A Delsarte–Yudin test of an eigenspace embedding of the Johnson graph J(10, 3) as a ground state of 1/r² on S⁷⁴

N = 120 classical particles lie on the unit sphere in ℝ⁷⁵, and r is the chord between two. The energy E sums 1/r² over all 7140 pairs, and E₀ is its minimum. The candidate is the vertices of the Johnson graph J(10, 3), which is distance-regular with intersection array {21, 12, 5; 1, 4, 9}, projected on the eigenspace −3 of its adjacency matrix and normalized.

Bounds are rounded outwards (lower ones down, upper ones up). Unlike other decimals, differences from a bound (also as percentages) use its printed value.

A vertex has 21, 63, 35 others at graph distances 1, 2, 3. The eigenvalue equation for the inner products t_i at distance i reads 21t₁ = −3, 1 + 8t₁ + 12t₂ = −3t₁, 4t₁ + 12t₂ + 5t₃ = −3t₂, so they are −1/7, 1/21, −1/35. Their squares sum to 8/5 over all vertices, which confirms the dimension 120/(8/5) = 75.

With t = x·y = 1 − r²/2, a pair has f(t) = 1/(2 − 2t). The zonal polynomials of S⁷⁴ are P₁ = t, P₂ = (75t² − 1)/74, P₃ = (77t³ − 3t)/74, P₄ = (6083t⁴ − 462t² + 3)/5624, P₅ = (6399t⁵ − 790t³ + 15t)/5624, … Decimals are calculated from unrounded values, and then rounded.
t | partners n | f | P₂ | P₃ | P₄ | P₅
−1/7 | 21 | 7/16 | 13/1813 | 5/1813 | −167/241129 | −463/11815321
−1/35 | 35 | 35/72 | −23/1813 | 257/226625 | 0.00046709 | −7.2949×10⁻⁵
1/21 | 63 | 21/40 | −61/5439 | −89/48951 | 6889/19531449 | 0.00011212
So E/N = ½ Σ n f = 42679/1440. The candidate's structure factors S_k = 1 + Σ n P_k are S₁ = 0, S₂ = 0, S₃ = 2728/2775, S₄ = 1.0240, S₅ = 1.0037, so it's a 2-design. Any configuration's S_k are sums of squares, and for h = Σ c_k P_k,
2E/N = 120c₀ − h(1) + Σ n (f − h) + Σ_(k≥1) c_k S_k.
A bound needs h ≤ f and c₁, c₂, … ≥ 0.

Interpolating f at its own −1/7, −1/7, −1/35, −1/35, 1/21, 1/21 gives Newton coefficients 7/16, 49/128, 1715/4608, 60025/165888, 84035/221184, 117649/294912, and h = 0.5069254 + 0.5204858 P₁ + 0.530642 P₂ + 0.5283991 P₃ + 0.4601562 P₄ + 0.3506138 P₅. It proves E₀/N ≥ 28.9669, and misses the candidate by (c₃S₃ + c₄S₄ + c₅S₅)/2 ≈ 0.671.

In an ideal 2-design, the 119 partners would have Σt = −1, Σt² = 3/5. Radau quadrature puts them at −1 and the root of 295t + 1, that is at −1, −0.0034, with weights 0.6, 118.4. Let h touch f nearby. The divided differences of f at −1, 0, 0 are
order 0: 1/4, 1/2, 1/2
order 1: 1/4, 1/2
order 2: 1/4
Newton's products expand as
t + 1 = 1 + P₁
(t + 1)t = 1/75 + P₁ + (74/75) P₂
So h = 151/300 + (1/2) P₁ + (37/150) P₂. The slack f − h = (1/4)(t + 1)t²/(1 − t) is nonnegative on [−1, 1). Hence E₀/N ≥ (120c₀ − h(1))/2 = (120 × 151/300 − 5/4)/2, and
29.5750 ≤ E₀/N ≤ 29.6382.

These bounds differ by 0.0632, which is 12% of the 0.525 saved over random positions. Of the slack, 63.6% comes from t = −1/7, 5.3% from t = −1/35 and 31.1% from t = 1/21.

Lower degrees give 29.50 (degree 1, contacts at −0.008).